Two-sided bounds on the ionization energies of H₂AlF

H₂AlF is planar (yz), with Al–F in that order along the twofold axis z. It has Al–H = 1.58 Å, Al–F = 1.67 Å and ∠HAlF = 117°. Ĥ is the Coulomb Hamiltonian of 10 electrons (14 more are frozen) in 9 orbitals: 6a₁² 2b₂² 2b₁² 7a₁² 3b₂² of Hartree–Fock (RHF) in cc-pVDZ, and the 4 virtual combinations closest to the STO-3G space. Its rounded integrals define a finite-basis problem, not the continuum one. Energies are in eV, with totals counted from E(RHF) = −342.578 Eh. The Fock levels are 6a₁ −18.16 (78% on F), 2b₂ −16.73 (93% on F), 2b₁ −16.58 (96% on F), 7a₁ −14.42 (52% on H), 3b₂ −12.08 (71% on H), 3b₁ 5.28 (96% on Al), 8a₁ 8.64 (58% on Al), 9a₁ 12.99 (80% on Al) and 4b₂ 15.15 (68% on Al). Percentages are uncertified weights of orbitals on sets of like atoms and, below, of vectors in excitations i → a of the RHF determinant (only the largest are listed).

ψ is the lowest of 1408 ¹A₁ states (in C₂v). Bound the vertical ionization energies I₁ ≤ I₂ ≤ …, counted within each symmetry, to ²B₂, ²A₁ and ²B₁ states of H₂AlF⁺ in the same orbitals, with trial spaces of up to n + 1 holes and n particles (1h, 2h1p, …) and sharp floors under higher levels. Bounds are rounded outwards. Widths are taken from the printed bounds; other table entries, intermediate steps and diagnostics use unrounded values.

As exceptions, the intervals for I + ε and comparisons between bounds come from the printed numbers. In the tables, the Ritz value θ₁ is an upper bound, and so is rounded up.

A converged Temple bound fixes ψ's energy at −0.9684. Counted from there, Ritz values θ_j are upper bounds on I_j. Let W be the Gram matrix of their residuals, with W₁₁ = σ₁². Let β_m be level m + 1, rounded down after an untimed diagonalization and proved by a Cholesky factorization, so that I_(m+1) ≥ β_m. If θ_m < β_m, the eigenvalues of the m×m matrix θ_j δ_jk − W_jk/√((β_m − θ_j)(β_m − θ_k)) are lower bounds on I₁ to I_m (Lehmann; Temple for m = 1).

²B₂ has 2252 states, beginning with 93% 3b₂ hole, 90% 2b₂ hole, 87% 2b₁ 3b₂ → 3b₁ and 79% 2b₁ 3b₂ → 3b₁, and β₁ = 15.14, β₂ = 21.88 and β₃ = 22.57. The bare 3b₂ hole has θ = 12.080 + 0.968, and 35% of its variance is from 2h1p terms; its largest part is 16% 7a₁ 3b₂ → 8a₁. At 2h1p, θ₁ = 12.330, θ₂ = 15.942, W₁₁ = 28.79, W₂₂ = 25.10 and |W₁₂| = 0.5453. Temple gives I₁ ≥ 12.330 − 28.79/(15.14 − 12.330) ≈ 2.08. For m = 2 the diagonal is 12.330 − 28.79/9.550 = 9.32 and 15.942 − 25.10/5.938 = 11.71, and the coupling 0.5453/√(9.550×5.938) = 0.0724, so I₁ ≥ 9.31 and I₂ ≥ 11.71.
space | size | ms | θ₁ | σ₁ | I₁ ≥ (m = 1) | I₁ ≥ (m = 2) | I₁ ≥ (m = 3) | I₂ without β₁
1h | 2 | 7 | 13.05 | 6.16 | −5.08 | −1.95 | – | [8.98, 17.71]
2h1p | 31 | 8 | 12.33 | 5.37 | 2.08 | 9.31 | – | [11.71, 15.95]
3h2p | 215 | 9 | 11.62 | 1.81 | 10.68 | 11.29 | −68.89 | [14.54, 15.23]
4h3p | 744 | 38 | 11.571 | 0.767 | 11.405 | 11.513 | 11.516 | [15.073, 15.156]
5h4p | 1508 | 260 | 11.5631 | 0.190 | 11.5530 | 11.5596 | 11.5598 | [15.1411, 15.1465]
6h5p | 2037 | 620 | 11.5628 | 0.0250 | 11.5626 | 11.5627 | 11.5627 | [15.1459, 15.1461]
At 2h1p, m = 2 is 3.4 times as tight as Temple. At 3h2p, m = 3 is 86 times looser than Temple.

²A₁ has 2256 states, beginning with 90% 7a₁ hole, 89% 6a₁ hole, 47% 3b₂² → 8a₁ and 58% 2b₂ 3b₂ → 8a₁, and β₁ = 16.89, β₂ = 22.45 and β₃ = 23.30. The bare 7a₁ hole has θ = 14.424 + 0.968, and 36% of its variance is from 2h1p terms; its largest part is 11% 3b₂² → 8a₁. At 2h1p, Temple gives I₁ ≥ 14.553 − 5.265²/(16.89 − 14.553) ≈ 2.69.
space | size | ms | θ₁ | σ₁ | I₁ ≥ (m = 1) | I₁ ≥ (m = 2) | I₁ ≥ (m = 3) | I₂ without β₁
1h | 2 | 7 | 15.40 | 6.16 | −9.99 | −1.04 | – | [10.67, 19.14]
2h1p | 32 | 9 | 14.56 | 5.26 | 2.69 | 11.03 | – | [12.67, 17.66]
3h2p | 214 | 11 | 13.84 | 1.87 | 12.68 | 13.42 | −7.34 | [16.29, 16.97]
4h3p | 748 | 39 | 13.780 | 0.795 | 13.576 | 13.706 | 13.710 | [16.821, 16.907]
5h4p | 1508 | 270 | 13.7714 | 0.177 | 13.7612 | 13.7677 | 13.7680 | [16.8943, 16.8984]
6h5p | 2042 | 780 | 13.7712 | 0.0253 | 13.7709 | 13.7710 | 13.7710 | [16.8980, 16.8981]
At 2h1p, m = 2 is 3.4 times as tight as Temple. At 3h2p, m = 3 is 18 times looser than Temple.

²B₁ has 2168 states, beginning with 90% 2b₁ hole, 61% 3b₂² → 3b₁, 87% 2b₂ 3b₂ → 3b₁ and 77% 2b₂ 3b₂ → 3b₁, and β₁ = 20.72, β₂ = 22.14 and β₃ = 22.42. The bare 2b₁ hole has θ = 16.579 + 0.968, and 60% of its variance is from 2h1p terms; its largest part is 11% 6a₁ 2b₁ → 8a₁. At 2h1p, Temple gives I₁ ≥ 15.845 − 4.977²/(20.72 − 15.845) ≈ 10.76.
space | size | ms | θ₁ | σ₁ | I₁ ≥ (m = 1) | I₁ ≥ (m = 2) | I₁ ≥ (m = 3)
1h | 1 | 3 | 17.55 | 8.90 | −7.44 | – | –
2h1p | 22 | 7 | 15.85 | 4.98 | 10.76 | −590 | –
3h2p | 190 | 7 | 15.14 | 2.09 | 14.34 | 6.78 | –
4h3p | 711 | 32 | 15.067 | 0.764 | 14.963 | 14.984 | 11.377
5h4p | 1457 | 250 | 15.0585 | 0.189 | 15.0521 | 15.0534 | 15.0536
6h5p | 1978 | 560 | 15.0582 | 0.0263 | 15.0580 | 15.0580 | 15.0580
At 5h4p, m = 3 is 1.3 times as tight as Temple. At 2h1p, m = 2 is 120 times looser than Temple.

The best bounds, including those from β, compare with Koopmans' theorem (ε is the Fock level, as rounded) as follows, for the distinct tabulated levels enclosed to within 2 eV:
state | largest part | I | width/I | Koopmans' −ε | I + ε
1 ²B₂ | 93% 3b₂ hole | [11.5627, 11.5628] | 0.00086% | 12.08 | [−0.5173, −0.5172]
1 ²A₁ | 90% 7a₁ hole | [13.7710, 13.7712] | 0.0015% | 14.42 | [−0.6490, −0.6488]
1 ²B₁ | 90% 2b₁ hole | [15.0580, 15.0582] | 0.0013% | 16.58 | [−1.5220, −1.5218]
2 ²B₂ | 90% 2b₂ hole | [15.1459, 15.1461] | 0.0013% | 16.73 | [−1.5841, −1.5839]
2 ²A₁ | 89% 6a₁ hole | [16.8980, 16.8981] | 0.00059% | 18.16 | [−1.2620, −1.2619]